A one-dimensional cluster ABC with contact forces

The real line holds one particle A of mass 2, one particle B of mass 2 and one particle C of mass 3. H = Σpᵢ²/2mᵢ + Σgᵢⱼδ(xᵢ − xⱼ) over three pairs (ħ = 1), where g(AB) = −1, g(AC) = −4 and g(BC) = −1. Is ABC stable, and where is the bottom E of its spectrum?

Decimal bounds, including those on the margin of stability, are rounded outwards (lower ones down, upper ones up). Percentages come from the printed bounds.

A pair of reduced mass μ has the cusp exp(−κ|x|), with κ = −μg: κ(AB) = 1 × 1 = 1, κ(AC) = 4 × 6/5 = 24/5 and κ(BC) = 1 × 6/5 = 6/5. So AB is bound at −½ × 1 × 1 = −1/2, AC is bound at −½ × 24/5 × 4 = −48/5 and BC is bound at −½ × 6/5 × 1 = −3/5.

Hall–Post: the internal kinetic energy is the sum of the pairs' relative ones with weights (mᵢ + mⱼ)/7, and each weight divides that pair's energy. That gives E ≥ −(1/2)/(4/7) − (48/5)/(5/7) − (3/5)/(5/7) = −3031/200 = −15.1550.

Barta: E is at least the least Hψ/ψ of any positive ψ. The product ψ of the three cusps cancels every δ, and decays in each gap at the rate a = Σκ of the pairs spanning it. With vᵢ = −∂ᵢ ln ψ/mᵢ, the three orderings up to reflection have
ordering | a | v | Hψ/ψ = −Σ½mv² | probability
ABC | 29/5, 6 | −29/10, −1/10, 2 | −841/100 − 1/100 − 6 = −721/50 | 11/70
ACB | 29/5, 11/5 | −29/10, 6/5, 11/10 | −841/100 − 54/25 − 121/100 = −589/50 | 3/7
BAC | 11/5, 6 | −11/10, −19/10, 2 | −121/100 − 361/100 − 6 = −541/50 | 29/70
The least value, in ABC, proves E ≥ −721/50 = −14.4200. The probabilities go as 1/Πa, and averaging gives E ≤ −4129/350 ≤ −11.7971.

The v need not be a gradient. Squaring ∂ᵢ + mᵢvᵢ proves E ≥ −max Σ½mv² whenever the separation speeds of two neighbours, before and after their exchange, add up to at least −2g: 2 for AB, 8 for AC and 2 for BC. The optimum rounds to this, with v reversed and negated in mirror images.
ordering | v | Σ½mv²
ABC | −2.63, −0.07, 1.81 | 11.83595
ACB | −2.91, 1.12, 1.24 | 11.8873
BAC | −1.3, −1.86, 2.11 | 11.82775
In ACB, for instance, AC has 4.03 + 3.97 = 8 with CAB and CB has 0.12 + 1.88 = 2 with ABC. Hence E ≥ −11.8873.

For an upper bound, let the rate in a gap depend freely on the two groups that it separates: a = 5.7 for A–BC, 2.5 for B–AC and 6.1 for C–AB.
ordering | probability | v | Σ½mv² | contacts Σga
ABC | 0.1748 | −2.85, −0.2, 61/30 | 14.36 | −5.7 − 6.1 = −11.8
ACB | 0.4266 | −2.85, 16/15, 1.25 | 11.39 | −22.8 − 2.5 = −25.3
BAC | 0.3986 | −1.25, −1.8, 61/30 | 11.00 | −2.5 − 24.4 = −26.9
The unrounded entries give E ≤ −11.8207, and sums of 3, 8 and 24 such functions give −11.8272, −11.8333 and −11.8349 (0.60 s).

Against E ≤ −11.8349, relative gaps are 28% for Hall–Post, 22% for Barta and 0.16% for the unrounded v, whose bound is −11.8544 (9 ms). Uncertified, the optimum's multipliers (and the trial state) give probability 0.421 (0.424) to ACB, 0.387 (0.397) to BAC and 0.192 (0.179) to ABC, while ⟨δ⟩ is 2.02 (1.99) for AB, 4.90 (4.90) for AC and 2.08 (2.09) for BC.

Thresholds are −48/5 for B + AC, −3/5 for A + BC and −1/2 for C + AB. So ABC is stable, by at least 2.2349 and at most 2.2544, against B + AC.